Testing the correlations of five spins 3/2

Let Cᵢⱼ = 4⟨Sᵢ·Sⱼ⟩, with ħ = 1. Does any state have these values?
  (a) C₁₂ = −6, C₁₃ = −5.3, C₁₄ = −3.3, C₁₅ = −1.5, C₂₃ = −3, C₂₄ = −7.5, C₂₅ = −3, C₃₄ = 0.3, C₃₅ = −9.5, C₄₅ = −7.5
  (b) C₁₂ = −9.4, C₁₃ = −11.9, C₁₄ = 2.9, C₁₅ = 2.9, C₂₃ = 5.9, C₂₄ = −8.4, C₂₅ = −12.9, C₃₄ = −6.4, C₃₅ = −9.9, C₄₅ = −0.1
  (c) C₁₂ = −1, C₁₃ = −5.4, C₁₄ = 0, C₁₅ = −0.6, C₂₃ = −10, C₂₄ = −9, C₂₅ = −1, C₃₄ = −2.5, C₃₅ = −5.9, C₄₅ = −1.5
  (d) C₁₂ = −1.5, C₁₃ = −9, C₁₄ = 0, C₁₅ = −4.5, C₂₃ = 0, C₂₄ = 0.9, C₂₅ = −5.4, C₃₄ = −1.5, C₃₅ = 0, C₄₅ = −5.4

(a) Each lies in a pair's range, [−15, 9]. The total spin S of a group fixes Σ Sᵢ·Sⱼ over its pairs at [S(S+1) − Σ s(s+1)]/2, and two groups with largest spins a ≥ b have a scalar product of at least −b(a + 1). So sums of C have floors, which the tables test on each group of sites.

For three sites, the sum over all pairs is at least 4·(3/4 − 3·(15/4))/2, at S = 1/2. The sum from each site in turn to the rest, such as C₁₂ + C₁₃, is at least 4·(−3/2)·4.
sites | all pairs ≥ −21 | each site with the rest ≥ −24
1 2 3 | −14.3 | −11.3, −9, −8.3
1 2 4 | −16.8 | −9.3, −13.5, −10.8
1 2 5 | −10.5 | −7.5, −9, −4.5
1 3 4 | −8.3 | −8.6, −5, −3
1 3 5 | −16.3 | −6.8, −14.8, −11
1 4 5 | −12.3 | −4.8, −10.8, −9
2 3 4 | −10.2 | −10.5, −2.7, −7.2
2 3 5 | −15.5 | −6, −12.5, −12.5
2 4 5 | −18 | −10.5, −15, −10.5
3 4 5 | −16.7 | −9.2, −7.2, −17

For four sites, the sum over all pairs is at least 4·(0 − 4·(15/4))/2, at S = 0. The sum from each site in turn to the rest, such as C₁₂ + C₁₃ + C₁₄, is at least 4·(−3/2)·(11/2). The three ways of splitting them into two pairs give sums such as C₁₃ + C₁₄ + C₂₃ + C₂₄, of at least 4·(−3)·4.
sites | all pairs ≥ −30 | each site with the rest ≥ −33 | two against two ≥ −48
1 2 3 4 | −24.8 | −14.6, −16.5, −8, −10.5 | −19.1, −12, −18.5
1 2 3 5 | −28.3 | −12.8, −12, −17.8, −14 | −12.8, −20, −23.8
1 2 4 5 | −28.8 | −10.8, −16.5, −18.3, −12 | −15.3, −22.5, −19.8
1 3 4 5 | −26.8 | −10.1, −14.5, −10.5, −18.5 | −14, −14, −25.6
2 3 4 5 | −30.2 | −13.5, −12.2, −14.7, −20 | −19.7, −13.2, −27.5

So no state has them: C₂₃ + C₂₄ + C₂₅ + C₃₄ + C₃₅ + C₄₅ = −3 − 7.5 − 3 + 0.3 − 9.5 − 7.5 = −30.2 is 0.67% beyond its floor.

(b) Each lies in a pair's range, [−15, 9].

sites | all pairs ≥ −21 | each site with the rest ≥ −24
1 2 3 | −15.4 | −21.3, −3.5, −6
1 2 4 | −14.9 | −6.5, −17.8, −5.5
1 2 5 | −19.4 | −6.5, −22.3, −10
1 3 4 | −15.4 | −9, −18.3, −3.5
1 3 5 | −18.9 | −9, −21.8, −7
1 4 5 | 5.7 | 5.8, 2.8, 2.8
2 3 4 | −8.9 | −2.5, −0.5, −14.8
2 3 5 | −16.9 | −7, −4, −22.8
2 4 5 | −21.4 | −21.3, −8.5, −13
3 4 5 | −16.4 | −16.3, −6.5, −10

So no state has them: C₂₄ + C₂₅ + C₄₅ = −8.4 − 12.9 − 0.1 = −21.4 is 1.9% beyond its floor.

(c) Each lies in a pair's range, [−15, 9].

sites | all pairs ≥ −21 | each site with the rest ≥ −24
1 2 3 | −16.4 | −6.4, −11, −15.4
1 2 4 | −10 | −1, −10, −9
1 2 5 | −2.6 | −1.6, −2, −1.6
1 3 4 | −7.9 | −5.4, −7.9, −2.5
1 3 5 | −11.9 | −6, −11.3, −6.5
1 4 5 | −2.1 | −0.6, −1.5, −2.1
2 3 4 | −21.5 | −19, −12.5, −11.5
2 3 5 | −16.9 | −11, −15.9, −6.9
2 4 5 | −11.5 | −10, −10.5, −2.5
3 4 5 | −9.9 | −8.4, −4, −7.4

So no state has them: C₂₃ + C₂₄ + C₃₄ = −10 − 9 − 2.5 = −21.5 is 2.4% beyond its floor.

(d) Each lies in a pair's range, [−15, 9].

sites | all pairs ≥ −21 | each site with the rest ≥ −24
1 2 3 | −10.5 | −10.5, −1.5, −9
1 2 4 | −0.6 | −1.5, −0.6, 0.9
1 2 5 | −11.4 | −6, −6.9, −9.9
1 3 4 | −10.5 | −9, −10.5, −1.5
1 3 5 | −13.5 | −13.5, −9, −4.5
1 4 5 | −9.9 | −4.5, −5.4, −9.9
2 3 4 | −0.6 | 0.9, −1.5, −0.6
2 3 5 | −5.4 | −5.4, 0, −5.4
2 4 5 | −9.9 | −4.5, −4.5, −10.8
3 4 5 | −6.9 | −1.5, −6.9, −5.4

For four sites, the sum over all pairs is at least 4·(0 − 4·(15/4))/2, at S = 0. The sum from each site in turn to the rest, such as C₁₂ + C₁₃ + C₁₄, is at least 4·(−3/2)·(11/2). The three ways of splitting them into two pairs give sums such as C₁₃ + C₁₄ + C₂₃ + C₂₄, of at least 4·(−3)·4.
sites | all pairs ≥ −30 | each site with the rest ≥ −33 | two against two ≥ −48
1 2 3 4 | −11.1 | −10.5, −0.6, −10.5, −0.6 | −8.1, −3, −11.1
1 2 3 5 | −20.4 | −15, −6.9, −9, −9.9 | −18.9, −6, −15.9
1 2 4 5 | −15.9 | −6, −6, −4.5, −15.3 | −9, −10.5, −12.3
1 3 4 5 | −20.4 | −13.5, −10.5, −6.9, −9.9 | −6, −20.4, −14.4
2 3 4 5 | −11.4 | −4.5, −1.5, −6, −10.8 | −6, −12.3, −4.5

For five sites, the sum over all pairs is at least 4·(3/4 − 5·(15/4))/2, at S = 1/2. The sum from each site in turn to the rest, such as C₁₂ + C₁₃ + C₁₄ + C₁₅, is at least 4·(−3/2)·7.
sites | all pairs ≥ −36 | each site with the rest ≥ −42
1 2 3 4 5 | −26.4 | −15, −6, −10.5, −6, −15.3

All pass, which alone proves nothing. They belong to the mixture of 60% (1,3)↑₂↑₄↓₅, 30% (1,5)(2,4)↑₃ and 10% (1,2)(3,4)↑₅, where (i,j) is a singlet and an arrow a fully polarized spin.